Lehmann's bounds on four ¹Σg⁺ levels of BeH₆⁸⁺ (line, R = 1.5 bohr)

Two electrons move in the continuum around fixed nuclei: H(1), H(2), H(3), Be, H(4), H(5) and H(6) lie on a line in that order, with spacing R, where R = 1.5. In atomic units Ĥ = h₁ + h₂ + 1/r₁₂, with h = −∇²/2 − 1/r_H(1) − 1/r_H(2) − 1/r_H(3) − 4/r_Be − 1/r_H(4) − 1/r_H(5) − 1/r_H(6). Energies omit the nuclear repulsion, 4·1/1.5 + 2·4/1.5 + 3·1/3 + 2·4/3 + 2·1/4.5 + 2·4/4.5 + 3·1/6 + 2·1/7.5 + 1/9 ≈ 14.767. The point group is D∞h, of whose rotations about the z axis only multiples of 45° are used to sort the states. In the sector ¹Σg⁺ (totally symmetric), the levels are E₀ ≤ E₁ ≤ …, with each multiplet counted once. Enclose the lowest few together.

Energy bounds are rounded outwards (lower ones and ρ down, upper ones up), and certified gaps are rounded up. Heights above E₀ and their percentages come from the printed bounds.

The states of h below −1.84 are counted by the eigenvalues above 1 of its Birman–Schwinger kernel. Expanding that in 3542 Sturmians, with a bound on the rest, shows that eigenvalue number 33 is at most 0.996, so there are only 32: 7×σg + 5×σu + 4×πu + 2×πg + 2×δg + δu + φu. Gaussian orbitals |i⟩ approximate those, and 3×σu + πg + 4×σg + 2×πu + δg more allow for correlation. Bounds on their residuals prove h ≥ Σ eᵢ|i⟩⟨i| − 1.84(1 − P), where P projects on all 47. These are the main ones used below, with their radius about the centre of charge, their mean inverse distance from each kind of centre (which shows where they sit) and their e:

orbital | √⟨r²⟩ | ⟨1/r_H(1)⟩ | ⟨1/r_H(2)⟩ | ⟨1/r_H(3)⟩ | ⟨1/r_Be⟩ | e
1σg | 0.432 | 0.22 | 0.33 | 0.67 | 4.01 | −10.480
2σg | 1.61 | 0.24 | 0.40 | 0.84 | 0.96 | −4.592
3σg | 2.5 | 0.31 | 0.58 | 0.55 | 0.65 | −3.587
4σg | 2.9 | 0.36 | 0.48 | 0.58 | 0.49 | −3.085
5σg | 3.4 | 0.40 | 0.35 | 0.39 | 0.52 | −2.566
6σg | 3.9 | 0.40 | 0.45 | 0.37 | 0.37 | −2.203
7σg | 3.6 | 0.26 | 0.32 | 0.35 | 0.35 | −1.937

Without repulsion a configuration has its bare energy, the sum of its e. A state with an electron outside P is only known to lie above −10.480 − 1.84 = −12.320, a ceiling on every bound from these orbitals. Bazley's projection restores part of the repulsion: by Cauchy–Schwarz, 1/r₁₂ is at least the operator that is (Q r₁₂ Q)⁻¹ on a set Q of configurations and 0 elsewhere, so that replacement lowers every level.

Alone in Q, a configuration is lifted by 1/⟨r₁₂⟩, which is less than its true ⟨1/r₁₂⟩, while the others stay at their bare energies. The lowest few are:

sector | configuration | bare | ⟨r₁₂⟩ | bare + 1/⟨r₁₂⟩ | ⟨1/r₁₂⟩
¹Σg⁺ | (1σg)² | −10.480 − 10.480 = −20.960 | 0.5453 | −19.13 | 2.51
¹Σg⁺ | 1σg 2σg | −10.480 − 4.592 = −15.072 | 1.543 | −14.42 | 0.896
¹Σg⁺ | 1σg 3σg | −10.480 − 3.587 = −14.067 | 2.324 | −13.64 | 0.615
¹Σg⁺ | 1σg 4σg | −10.480 − 3.085 = −13.565 | 2.646 | −13.19 | 0.495
¹Σg⁺ | 1σg 5σg | −10.480 − 2.566 = −13.046 | 3.122 | −12.73 | 0.482
¹Σg⁺ | 1σg 6σg | −10.480 − 2.203 = −12.683 | 3.654 | −12.41 | 0.369
¹Σg⁺ | 1σg 7σg | −10.480 − 1.937 = −12.417 | 3.468 | −12.13 | 0.345

That projection supplies a ρ ≤ Eₙ. Take the lowest n Ritz functions ψ of K correlated Gaussians, with upper bounds λ and residuals r = (Ĥ − λ)ψ. If their matrix of (Ĥ − x)(Ĥ − ρ) has k negative eigenvalues, then at least k levels lie between x and ρ, so Eₙ₋ₖ > x. That is Lehmann's bound. Even with half its kinetic energy, h is certified to stay above −24. So with T the electrons' kinetic energy and any s > 0, Ĥ + c ≥ (T + s)/2 for c = 48 + s/2. Dividing the product by Ĥ + c gives a weighted bound, in which (ρ + c)μ takes the place of ‖r‖² when x is near λ, for a certified μ ≥ 2⟨r|(T + s)⁻¹|r⟩. For comparison, "one by one" estimates the gap from applying that to single functions from the top down, each taking as its ρ the better of the result for the level above and Bazley's bound on it.

¹Σg⁺ has 11·12/2 (σg⊗σg) + 8·9/2 (σu⊗σu) + 6·7/2 (πu⊗πu) + 3·4/2 (πg⊗πg) + 3·4/2 (δg⊗δg) + 1·2/2 (δu⊗δu) + 1·2/2 (φu⊗φu) = 137 configurations. With Q made from the lowest orbitals:

orbitals | size of Q | E₀ ≥ | E₁ ≥ | E₂ ≥ | E₃ ≥ | E₄ ≥
1 | 1 | −19.127 | −15.072 | −14.067 | −13.565 | −13.046
2 | 2 | −19.125 | −15.072 | −14.067 | −13.565 | −13.046
3 | 4 | −19.083 | −14.394 | −14.067 | −13.565 | −13.046
5 | 5 | −19.078 | −14.392 | −14.067 | −13.565 | −13.046
7 | 10 | −19.057 | −14.377 | −13.589 | −13.565 | −13.046
11 | 18 | −19.054 | −14.374 | −13.587 | −13.115 | −13.046
17 | 30 | −19.038 | −14.358 | −13.570 | −13.114 | −12.683
32 | 61 | −19.027 | −14.356 | −13.565 | −13.092 | −12.678
39 | 90 | −18.978 | −14.333 | −13.553 | −13.090 | −12.650
47 | 137 | −18.823 | −14.304 | −13.529 | −13.068 | −12.629

Take n = 4, ρ = −12.629, s = 20 and c = 58. In brackets is each Ritz value's gap to its weighted lower bound, with both rounded outwards:

K | λ₀ | λ₁ | λ₂ | λ₃ | seconds
8 | −18.242 (35.192) | −13.920 (21.602) | −13.133 (13.698) | −12.682 (9.546) | 0.5
16 | −18.440 (8.588) | −14.176 (6.092) | −13.377 (4.824) | −12.908 (3.139) | 1.1
32 | −18.539 (0.151) | −14.222 (3.496) | −13.442 (1.530) | −12.992 (1.562) | 3.4
64 | −18.545 (0.040) | −14.234 (0.109) | −13.463 (0.397) | −13.018 (0.644) | 9.7
128 | −18.5478 (0.0026) | −14.236 (0.012) | −13.466 (0.032) | −13.021 (0.069) | 35
256 | −18.54796 (0.00023) | −14.2363 (0.0014) | −13.4663 (0.0035) | −13.0221 (0.0090) | 140

At K = 256, the certified gaps compare with the estimates from the matrix's diagonal alone:

level | ‖r‖²/(ρ − λ) | unweighted gap | μ(ρ + c)/(ρ − λ) | weighted gap | one by one
E₀ | 3.04/5.91896 ≈ 0.51 | 2.6 | 2.79×10⁻⁵·45.371/5.91896 ≈ 0.00021 | 0.00023 | 0.00028
E₁ | 1.95/1.6073 ≈ 1.2 | 4.9 | 4.38×10⁻⁵·45.371/1.6073 ≈ 0.0012 | 0.0014 | 0.0026
E₂ | 2.18/0.8373 ≈ 2.6 | 2.5 | 6.15×10⁻⁵·45.371/0.8373 ≈ 0.0033 | 0.0035 | 0.0064
E₃ | 3.06/0.3931 ≈ 7.8 | 2.3 | 7.65×10⁻⁵·45.371/0.3931 ≈ 0.0088 | 0.0090 | 0.0088

Unweighted, λ − ‖r‖²/(ρ − λ) is lower for the top function (about −20.82) than for the first (−19.06), and counting down from ρ gives the lowest bound to E₀.

level | leading configurations (uncertified) | best enclosure | height above E₀
E₀ | (1σg)² 98% | [−18.54819, −18.54796] | —
E₁ | 1σg 2σg 90%, 1σg 3σg 7% | [−14.2377, −14.2363] | [4.31026, 4.31189] (±0.019%)
E₂ | 1σg 3σg 77%, 1σg 4σg 10% | [−13.4698, −13.4663] | [5.07816, 5.08189] (±0.037%)
E₃ | 1σg 4σg 85%, 1σg 3σg 9% | [−13.0311, −13.0221] | [5.51686, 5.52609] (±0.084%)